Ground state of 31 particles with the logarithmic repulsion −ln r in a 2D harmonic trap

31 identical classical particles move in 2 dimensions, each with the energy U = ρ²/2 at distance ρ from the centre. Each of the 465 pairs adds v = −ln r, with r the straight-line distance. Enclose the lowest energy E₀ over all configurations.

Bounds are rounded outwards (lower ones down, upper ones up). Gaps come from the printed bounds.

The tangent in r² at r = 5.57 gives v ≥ −1.2174 − 0.016117r² (rounded outwards). As Σ_pairs r² ≤ 31 Σρ², each particle is left with U − 0.499627ρ² ≥ 0, and E₀ ≥ −566.1. A regular 31-gon at ρ = 3.87 has the distances 0.783, 1.558, 2.317, 3.052, 3.756, 4.422, 5.042, 5.61, 6.121, 6.569, 6.949, 7.258, 7.493, 7.651, 7.73. Unrounded, they give v = 0.2446, −0.4434, −0.8403, −1.116, −1.323, −1.487, −1.618, −1.725, −1.812, −1.882, −1.939, −1.982, −2.014, −2.035, −2.045, with U = 7.48845, so E₀ ≤ −450.3.

The best of 600 numerical descents (one mirror line), with its particles grouped by ρ, and with distances and energies from the unrounded positions:
particles | ρ | azimuths φ (°) | nearest r | ΣU | Σv within
4 | 1.23 to 1.25 | 48 138 227 318 | 1.75 to 1.76 | 3.0722 | −4.0601
10 | 2.8 to 3.03 | 11 47 84 119 156 191 228 264 299 336 | 1.75 to 1.78 | 42.5164 | −59.6849
17 | 4.64 to 4.77 | 0 21 42 64 85 105 127 148 170 190 211 233 254 275 296 318 339 | 1.69 to 1.75 | 186.9114 | −234.2495
Pairs between rows add −42.8057 (1 with 2), −105.0749 (1 with 3), −262.7084 (2 with 3). The total, verified and rounded up, gives E₀ ≤ −476.083.

Let K(x, x′) = Σ_m K_m(ρ, ρ′) cos m(φ − φ′). If each K_m is a positive semidefinite form in a few functions of ρ, then Σ_ij K, with i = j included, is a sum of squares. Subtracting it and sharing the one-body terms among the pairs gives E₀ ≥ 465 min [v − 2K(x, x′) + W(x) + W(x′)] with W = [U − K(x, x)]/30. With functions adapted to the trial configuration above, a semidefinite program picks K at sampled positions, and the minimum is then bounded rigorously on small cells, and far out by the growth of U. Its dual, the relaxed optimum, is a pair distribution that no configuration need have. The table gives its (uncertified) particle count and mean ρ in zones cut midway between the rows above. Gaps are relative to 31a|v′(a)| = 31.0, with a = 1.72 the median nearest distance.
functions for m = 0, 1, … | relaxed optimum | lower bound | gap | seconds
4 2 2 1 1 1 | 6.96 at 1.65, 8.7 at 3.21, 15.34 at 4.93 | −487.9 | 38% | 6.2
5 3 3 2 2 2 1 1 1 | 5.41 at 1.7, 6.81 at 2.78, 18.78 at 4.59 | −479.70 | 12% | 5.3
7 5 5 4 3 3 3 2 2 1 1 1 1 | 4.14 at 1.39, 10.37 at 2.96, 16.49 at 4.67 | −476.571 | 1.6% | 6.7
9 7 7 6 6 5 5 4 4 4 3 3 2 2 2 1 1 1 1 | 4.27 at 1.31, 10.34 at 2.99, 16.39 at 4.72 | −476.190 | 0.35% | 17
11 9 9 8 8 8 7 7 6 6 5 5 4 4 4 3 3 3 2 2 2 1 1 1 1 | 4.24 at 1.29, 10.38 at 2.99, 16.38 at 4.72 | −476.170 | 0.28% | 40

A harmonic costs nothing on a thin ring where its own sum vanishes. On the trial's largest row, the unrounded angles give Σ_ij cos m(φ − φ′) = 3×10⁻⁶, 0.0003, 8×10⁻⁵, 0.02, 8×10⁻⁷, 0.02, 0.02, 3×10⁻⁵, 2×10⁻⁷, 0.04, 0.05, 8×10⁻⁶, 0.24, 0.001 for m = 1 to 14. Most of the best kernel's gap of 0.087 is lost in passing from sampled positions to whole cells.

The number n of particles with ρ < 3.8125 is 14 in the trial and 14.62 in the best kernel's relaxed optimum. Once n is fixed, pairs with two, one or no particles there can have separate minima. For n = 14 a new kernel gives 91 × (−1.025737) + 238 × (−1.023855) + 136 × (−1.023025) ≥ −476.151. One more kernel is made for n = 0 to 13 together and one for n = 15 to 31 together (99 s in all), and each n takes the best bound from any kernel, the earlier ones included:
n | E, at least
0 to 11 | −475.977
12 | −476.036
13 | −476.096
14 | −476.151
15 | −476.154
16 | −476.135
17 | −476.115
18 | −476.095
19 to 31 | −476.075
Bounds above −476.083 rule out all but n = 13 to 18 for a ground state. In all, −476.154 ≤ E₀ ≤ −476.083, a gap of 0.23% against the tangent's 290%.